A one-dimensional cluster ABC with contact forces

The real line holds one particle A of mass 5, one particle B of mass 1 and one particle C of mass 5. H = Σpᵢ²/2mᵢ + Σgᵢⱼδ(xᵢ − xⱼ) over three pairs (ħ = 1), where g(AB) = −3, g(AC) = −1 and g(BC) = −2. Is ABC stable, and where is the bottom E of its spectrum?

Decimal bounds, including those on the margin of stability, are rounded outwards (lower ones down, upper ones up). Percentages come from the printed bounds.

A pair of reduced mass μ has the cusp exp(−κ|x|), with κ = −μg: κ(AB) = 3 × 5/6 = 5/2, κ(AC) = 1 × 5/2 = 5/2 and κ(BC) = 2 × 5/6 = 5/3. So AB is bound at −½ × 5/2 × 3 = −15/4, AC is bound at −½ × 5/2 × 1 = −5/4 and BC is bound at −½ × 5/3 × 2 = −5/3.

Hall–Post: the internal kinetic energy is the sum of the pairs' relative ones with weights (mᵢ + mⱼ)/11, and each weight divides that pair's energy. That gives E ≥ −(15/4)/(6/11) − (5/4)/(10/11) − (5/3)/(6/11) = −407/36 ≥ −11.3056.

Barta: E is at least the least Hψ/ψ of any positive ψ. The product ψ of the three cusps cancels every δ, and decays in each gap at the rate a = Σκ of the pairs spanning it. With vᵢ = −∂ᵢ ln ψ/mᵢ, the three orderings up to reflection have
ordering | a | v | Hψ/ψ = −Σ½mv² | probability
ABC | 5, 25/6 | −1, 5/6, 5/6 | −5/2 − 25/72 − 125/72 = −55/12 | 5/16
ACB | 5, 25/6 | −1, 1/6, 25/6 | −5/2 − 5/72 − 625/72 = −45/4 | 5/16
BAC | 25/6, 25/6 | −25/6, 0, 5/6 | −625/72 − 125/72 = −125/12 | 3/8
The least value, in ACB, proves E ≥ −45/4 = −11.2500. The probabilities go as 1/Πa, and averaging gives E ≤ −425/48 ≤ −8.8541.

The v need not be a gradient. Squaring ∂ᵢ + mᵢvᵢ proves E ≥ −max Σ½mv² whenever the separation speeds of two neighbours, before and after their exchange, add up to at least −2g: 6 for AB, 2 for AC and 4 for BC. The optimum rounds to this, with v reversed and negated in mirror images.
ordering | v | Σ½mv²
ABC | −1.41, 0.81, 1.25 | 9.20455
ACB | −0.92, 0.17, 3.73 | 9.1447
BAC | −3.85, −0.07, 0.84 | 9.1875
In BAC, for instance, BA has 3.78 + 2.22 = 6 with ABC and AC has 0.91 + 1.09 = 2 with BCA. Hence E ≥ −9.20455.

For an upper bound, let the rate in a gap depend freely on the two groups that it separates: a = 5.5 for A–BC, 3.9 for B–AC and 4.7 for C–AB.
ordering | probability | v | Σ½mv² | contacts Σga
ABC | 0.2766 | −1.1, 0.8, 0.94 | 5.554 | −16.5 − 9.4 = −25.9
ACB | 0.3333 | −1.1, 0.32, 3.9 | 10.89 | −5.5 − 7.8 = −13.3
BAC | 0.3901 | −3.9, −0.16, 0.94 | 9.878 | −11.7 − 4.7 = −16.4
The unrounded entries give E ≤ −8.9763, and sums of 3, 8 and 24 such functions give −9.0063, −9.0254 and −9.0306 (0.71 s).

Against E ≤ −9.0306, relative gaps are 25% for Hall–Post, 25% for Barta and 1.6% for the unrounded v, whose bound is −9.1754 (60 ms). Uncertified, the optimum's multipliers (and the trial state) give probability 0.407 (0.393) to BAC, 0.371 (0.346) to ACB and 0.222 (0.261) to ABC, while ⟨δ⟩ is 3.13 (3.06) for AB, 3.41 (3.60) for AC and 2.77 (2.64) for BC.

Thresholds are −15/4 for C + AB, −5/3 for A + BC and −5/4 for B + AC. So ABC is stable, by at least 5.2806 and at most 5.4254, against C + AB.